A trapped particle with a non-parabolic dispersion

(a) A particle in three dimensions has the energy K + r², with ħ = 1 and K = 2√(1 + p²) − 4/√(1 + p²), where p is the size of its momentum. Enclose its lowest level, written E₀.
(b) As in (a), with K = 2√(1 + p²) − 6/√(1 + p²).

Bounds are rounded outwards (lower ones down, upper ones up). Gaps and percentages come from the rounded numbers as printed.

(a) In momentum space the trap acts as the kinetic energy and K as the potential. Renaming p as r gives H = −∇² + V. Here V = 2√(1 + r²) − 4/√(1 + r²). The ground state has no node, so work among radial states. Here ∇²ψ = ψ″ + 2ψ′/r, with weight r². Put y = 1/√(1 + r²) ∈ (0, 1], so that y′ = −ry³, r² = 1/y² − 1 and V = 2/y − 4y.

For real W(r), integrating ‖ψ′ + Wψ‖² by parts gives H = A†A + U, with A = d/dr + W and U = V + div W − W², where div W = W′ + 2W/r. As A†A ≥ 0, E₀ ≥ inf U, and a number lies under U if the difference can be written with no negative term.

With W = ary, U = 2/y − a² + (2a − 4)y + a²y² + ay³, and inf U is largest near a = 1.53. For W = 3ry/2,
  div W = 3y + 3y³/2 and W² = 9/4 − 9y²/4
  U = 2/y − 9/4 − y + 9y²/4 + 3y³/2
  y(U − 3/2) = 2 − 15y/4 − y² + 9y³/4 + 3y⁴/2 = y(y − 2/3)²(17/4 + 3y/2) + 4(y − 203/288)² + 263/20736 ≥ 0
so E₀ ≥ 3/2 = 1.5.

With W = r(ay + by²), U = 2/y − a² + (−2ab + 2a − 4)y + (a² − b² + b)y² + (2ab + a)y³ + (b² + 2b)y⁴, and inf U is largest near a = 2.26 and b = −1.01. For W = r(7y/3 − 13y²/12),
  div W = 14y/3 − 13y²/12 + 7y³/3 − 13y⁴/6 and W² = 49/9 − 91y/18 − 205y²/48 + 91y³/18 − 169y⁴/144
  U = 2/y − 49/9 + 103y/18 + 51y²/16 − 49y³/18 − 143y⁴/144
  y(U − 7/4) = 2 − 259y/36 + 103y²/18 + 51y³/16 − 49y⁴/18 − 143y⁵/144 = (1 − y)[(y − 7/12)²(40615/6912 + 4211y/864 + 143y²/144) + 521/995328 + 19y/7776] ≥ 0
so E₀ ≥ 7/4 = 1.75.

Upper bound. The mean energy of any trial state is at least E₀. Take ψ = φ = y³, so that ψ′/φ = −3ry². Averaging over the normalized φ², ⟨yⁿ⁺²⟩/⟨yⁿ⟩ = (n + 3)/(n + 6) and ⟨y⟩ = 32/(15π) (a ratio of beta functions), so ⟨1/y⟩ = 16/(3π), ⟨y⟩ = 32/(15π), ⟨y²⟩ = 1/2 and ⟨y⁴⟩ = 5/16. Then
  kinetic = ⟨9y² − 9y⁴⟩ = 9/2 − 45/16 = 27/16
  potential = ⟨2/y − 4y⟩ = 32/(3π) − 128/(15π) = 32/(15π)
and E₀ ≤ 27/16 + 32/(15π) < 2.37.

So 1.75 ≤ E₀ ≤ 2.37, a gap of 16% of the zero-point energy (3.84). Numerically (uncertified) E₀ ≈ 1.843. On the same scale the lower bounds 1.50 and 1.75 miss it by 8.9% and 2.4%, and the upper by 14%.

(b) Here V = 2√(1 + r²) − 6/√(1 + r²). Put y = 1/√(1 + r²) ∈ (0, 1], so that y′ = −ry³, r² = 1/y² − 1 and V = 2/y − 6y.

With W = ary, U = 2/y − a² + (2a − 6)y + a²y² + ay³, and inf U is largest near a = 1.71. For W = 5ry/3,
  div W = 10y/3 + 5y³/3 and W² = 25/9 − 25y²/9
  U = 2/y − 25/9 − 8y/3 + 25y²/9 + 5y³/3
  y(U − 1/8) = 2 − 209y/72 − 8y²/3 + 25y³/9 + 5y⁴/3 = (y − 3/4)²(2087/7344 + 95y/18 + 5y²/3) + (1849/459)(y − 465/688)² ≥ 0
so E₀ ≥ 1/8 > 0.12.

With W = r(ay + by²), U = 2/y − a² + (−2ab + 2a − 6)y + (a² − b² + b)y² + (2ab + a)y³ + (b² + 2b)y⁴, and inf U is largest near a = 2.46 and b = −0.997. For W = r(37y/15 − y²),
  div W = 74y/15 − y² + 37y³/15 − 2y⁴ and W² = 1369/225 − 74y/15 − 1144y²/225 + 74y³/15 − y⁴
  U = 2/y − 1369/225 + 58y/15 + 919y²/225 − 37y³/15 − y⁴
  y(U − 11/30) = 2 − 2903y/450 + 58y²/15 + 919y³/225 − 37y⁴/15 − y⁵ = (y − 5/8)²[(1 − y)(70379/14400 + 283y/60 + y²) + 2089/9600] + (431/73728 − 2869y/921600) ≥ 0
so E₀ ≥ 11/30 > 0.36.

Upper bound. Take ψ = φ = y³, so that ψ′/φ = −3ry². Averaging over the normalized φ², ⟨yⁿ⁺²⟩/⟨yⁿ⟩ = (n + 3)/(n + 6) and ⟨y⟩ = 32/(15π) (a ratio of beta functions), so ⟨1/y⟩ = 16/(3π), ⟨y⟩ = 32/(15π), ⟨y²⟩ = 1/2 and ⟨y⁴⟩ = 5/16. Then
  kinetic = ⟨9y² − 9y⁴⟩ = 9/2 − 45/16 = 27/16
  potential = ⟨2/y − 6y⟩ = 32/(3π) − 64/(5π) = −32/(15π)
and E₀ ≤ 27/16 − 32/(15π) < 1.01.

So 0.36 ≤ E₀ ≤ 1.01, a gap of 15% of the zero-point energy (4.45). Numerically (uncertified) E₀ ≈ 0.454. On the same scale the lower bounds 0.12 and 0.36 miss it by 7.5% and 2.1%, and the upper by 12%.